Ising model on the hexagonal lattice of chains, with J₁, J₂, J₃, W₁, W₂ and h

The infinite hexagonal lattice of chains consists of the integer points (x, y, z), with metric R² = 3x² + 3xy + 3y² + 2z². Each site has a spin σ = ±1, and H = Σ J σᵢσⱼ + Σ W σᵢσⱼσₖ − Σ h σᵢ, counting each pair once, with couplings labelled by symmetry class. W₁ acts on every image of the equilateral triangle (0,0,0), (1,0,0), (0,1,0) (2 per site). W₂ acts on every image of the right triangle (0,0,0), (1,0,0), (0,0,1) (12 per site).

class | R² | example | pairs per site
1 | 2 | (0,0,0) to (0,0,1) | 1
2 | 3 | (0,0,0) to (1,0,0) | 3
3 | 5 | (0,0,0) to (1,0,1) | 6

Bound the ground-state energy per site, E₀, for (J₁, J₂, J₃, W₁, W₂, h) = (−8, 3, 4, 1, 3, 10), (4, 2, 2, 2, −1, 9) and (3, 2, 1, −1, 1, 13).

With spatial averages M = ⟨σ⟩, C = ⟨σᵢσⱼ⟩ and T = ⟨σᵢσⱼσₖ⟩, the energy per site is E = J₁C₁ + 3J₂C₂ + 6J₃C₃ + 2W₁T₁ + 12W₂T₂ − hM. An inequality that holds in every state of a small cluster can be averaged over all the cluster's symmetry images. That makes it a linear constraint on these moments in any configuration, periodic or not. Below, a, b, c, … are the values on a cluster's sites, in order, and brackets give the classes of their pairs. Each step adds a constraint that the last optimum violates, and minimizes E again. The steps were picked from a wider search, with the final certificate known.

For (−8, 3, 4, 1, 3, 10), E = −10M − 8C₁ + 9C₂ + 24C₃ + 2T₁ + 36T₂. Term by term, E ≥ −89 at the moments (M, C₁, C₂, C₃, T₁, T₂) = (1, 1, −1, −1, −1, −1).
On the pair a (0,0,0), b (1,0,1) [in class 3], L₁ = ⟨(1−a)(1−b)⟩ = 1 − 2M + C₃ ≥ 0. It was −2 at the last optimum; now linear programming gives E ≥ −79 at (0, 1, −1, −1, −1, −1).
On the triangle a (0,0,0), b (0,1,0), c (1,0,1) [ab in class 2; ac, bc in 3], ⟨(a+b+c)²⟩ = 3 + 2C₂ + 4C₃ ≥ 1, as the sum is odd, so L₂ = 1 + C₂ + 2C₃ ≥ 0. It was −2; now E ≥ −61 at (0, 1, 1, −1, −1, −1).
On (0,0,0), (1,0,0), (0,0,1) [ac in 1; ab in 2; bc in 3], (b+c−a)² ≥ 1 gives L₃ = 1 − C₁ − C₂ + C₃ ≥ 0. It was −2; now E ≥ −181/3 at (1/3, 1, −1/3, −1/3, −1, −1).
On (0,0,0), (1,0,0), (0,0,1) [ac in 1; ab in 2; bc in 3; abc in T₂], L₄ = ⟨(1+a)(1−b)(1−c)⟩ = 1 − M − C₁ − C₂ + C₃ + T₂ ≥ 0. It was −4/3; now E ≥ −56 at (1/2, 1/2, −1, 0, −1, −1).
On (0,0,0), (1,0,0) [in class 2], L₅ = ⟨(1−a)(1−b)⟩ = 1 − 2M + C₂ ≥ 0. It was −1; now E ≥ −55 at (0, 1, −1, 0, −1, −1).
On (0,0,0), (1,0,0), (0,1,0) [all pairs in class 2], (a+b+c)² ≥ 1 gives L₆ = 1 + 3C₂ ≥ 0. It was −2; now E ≥ −149/3 at (1/3, −1/3, −1/3, −1/3, −1, −1).
On the tetrahedron a (0,0,0), b (1,0,0), c (0,1,0), d (0,0,1) [bc in 2; bd, cd in 3; abc in T₁; abd, acd in T₂], ⟨(1+a)(1−b)(1−c)(1−d) + (1+a)(1+b)(1+c)(1+d)⟩ = 2 + 2M + 2C₂ + 4C₃ + 2T₁ + 4T₂, so L₇ = 1 + M + C₂ + 2C₃ + T₁ + 2T₂ ≥ 0. It was −8/3; now E ≥ −121/3 at (1/3, 0, −1/3, 0, 1, −1).
On the sites of L₇, ⟨(1−a)(1−b)(1−c)(1+d) + (1−a)(1+b)(1+c)(1−d)⟩ = 2 − 2M + 2C₂ − 4C₃ − 2T₁ + 4T₂, so L₈ = 1 − M + C₂ − 2C₃ − T₁ + 2T₂ ≥ 0. It was −8/3; now E ≥ −147/5 at (1/5, −3/5, 1/5, −3/5, 1, −3/5).
On the tetrahedron a (0,0,0), b (0,1,0), c (0,0,1), d (1,0,1), add these lines, whose means follow the arrows:
  −(b + d) → −2M
  ab + cd → 2C₂
  2bd + ad + bc → 4C₃
  abc + acd → 2T₂
Over 2⁴ states the least sum is −2, so L₉ = 1 − M + C₂ + 2C₃ + T₂ ≥ 0. It was −4/5; now E ≥ −77/3 at (−1/3, 1, −1/3, −1/3, 1, −1/3).
The certificate is E + 77/3 = (116/15)L₄ + (217/30)L₇ + (43/10)L₈ + (26/5)L₉ + (4/15)(1 − C₁) + (14/15)(1 − T₁), in which no term is negative. From above, a search of periodic cells suggests σ = +1 only where x − y ≡ 0 mod 3 (3-site cell). Per cell 0 of 3, 6 of 9 and 12 of 18 pairs are antiparallel, which matches the optimum, so E₀ = −77/3.
Relative to the ordering energy (a uniformly random configuration’s energy minus this one’s), 77/3, the gap went 247%, 208%, 138%, 135%, 118%, 114%, 94%, 57%, 15%, 0, and dropping one constraint reopens it to 36% (L₄), 83% (L₇), 44% (L₈) or 15% (L₉). The simpler choice of σ = −1 only where z ≡ 0 mod 2 (2-site cell) has moments (0, −1, 1, −1, 0, 0), so the certificate's nonzero terms are L₈ = 4, 1 − C₁ = 2 and 1 − T₁ = 1, and it lies (43/10)·4 + (4/15)·2 + (14/15)·1 = 56/3 above the lower bound.

For (4, 2, 2, 2, −1, 9), E = −9M + 4C₁ + 6C₂ + 12C₃ + 4T₁ − 12T₂. With L₁ to L₉, E ≥ −29 at (1/3, −1, −1/3, −1/3, −1, 1).
On (0,0,0), (0,0,1) [in class 1], L₁₀ = ⟨(1−a)(1−b)⟩ = 1 − 2M + C₁ ≥ 0. It was −2/3; now E ≥ −79/3 at (1/3, −1/3, −1/3, −1/3, −1, 1).
On the rectangle a (0,0,0), b (1,0,0), c (0,0,1), d (1,0,1), add:
  −(a + b + c + d) → −4M
  2(ac + bd) → 4C₁
  2(ab + cd) → 4C₂
  2(ad + bc) → 4C₃
  −3(abc + abd + acd + bcd) → −12T₂
Over 2⁴ states the least sum is −4, so L₁₁ = 1 − M + C₁ + C₂ + C₃ − 3T₂ ≥ 0. It was −10/3; now E ≥ −13 at (1/3, 1, −1/3, −1/3, −1, 1/3).
The certificate is E + 13 = 2L₁ + L₃ + L₇ + L₉ + 5L₁₁ + 3(1 + T₁). Take σ = −1 only where x − y ≡ 0 mod 3 (3-site cell). Per cell 0 of 3, 6 of 9 and 12 of 18 pairs are antiparallel, which matches the optimum, so E₀ = −13.
Relative to the ordering energy, 13, the gap went 123%, 103%, 0, and dropping one constraint reopens it to 2.8% (L₁), 7.7% (L₇) or 103% (L₁₁). Dropping just L₃ or L₉ costs nothing. As T₂ = 1/3 + (4/9)L₁ − (2/9)L₃ + (1/3)L₇ − (1/3)L₉ − (2/9)L₁₁ − (1/3)(1 + T₁), any configuration within ε of E₀ has 1/3 − (1/3)ε ≤ T₂ ≤ 1/3 + (1/3)ε.

For (3, 2, 1, −1, 1, 13), E = −13M + 3C₁ + 6C₂ + 6C₃ − 2T₁ + 12T₂. With L₁ to L₁₁, E ≥ −93/7 at (0, −1, 5/7, −3/7, 6/7, −6/7).
On the sites of L₄, L₁₂ = ⟨(1−a)(1+b)(1−c)⟩ = 1 − M + C₁ − C₂ − C₃ + T₂ ≥ 0. It was −8/7; now E ≥ −23/2 at (1/2, 0, 0, 0, −1/2, −1/2).
On a (0,0,0), b (1,0,0), c (0,1,0), d (0,0,1), e (1,0,1) [ad, be in 1; ab, ac, bc, de in 2; ae, bd, cd, ce in 3], ⟨(a+b+c+d+e−2)²⟩ = 9 − 20M + 4C₁ + 8C₂ + 8C₃ ≥ 1, so L₁₃ = 2 − 5M + C₁ + 2C₂ + 2C₃ ≥ 0. It was −1/2; now E ≥ −34/3 at (1/3, −1/3, 1/3, −1/3, 1, −1/3).
The certificate is E + 34/3 = (1/6)L₄ + 2L₈ + (17/3)L₉ + (2/3)L₁₀ + (13/6)L₁₂ + (1/3)L₁₃. Take σ = −1 only where 2x − 2y + 3z ≡ 0, 2 mod 6 (6-site cell). Per cell 4 of 6, 6 of 18 and 24 of 36 pairs are antiparallel, which matches the optimum, so E₀ = −34/3.
Relative to the ordering energy, 34/3, the gap went 17%, 1.5%, 0, and dropping one constraint reopens it to 53% (L₈), 33% (L₉), 17% (L₁₂) or 1.5% (L₁₃). Dropping just L₄ or L₁₀ costs nothing. As C₂ = 1/3 − (5/12)L₄ − (1/6)L₉ − (5/3)L₁₀ + (7/12)L₁₂ + (2/3)L₁₃, any configuration within ε of E₀ has 1/3 − (5/2)ε ≤ C₂ ≤ 1/3 + 2ε.

The searches whose results were kept took 1 s.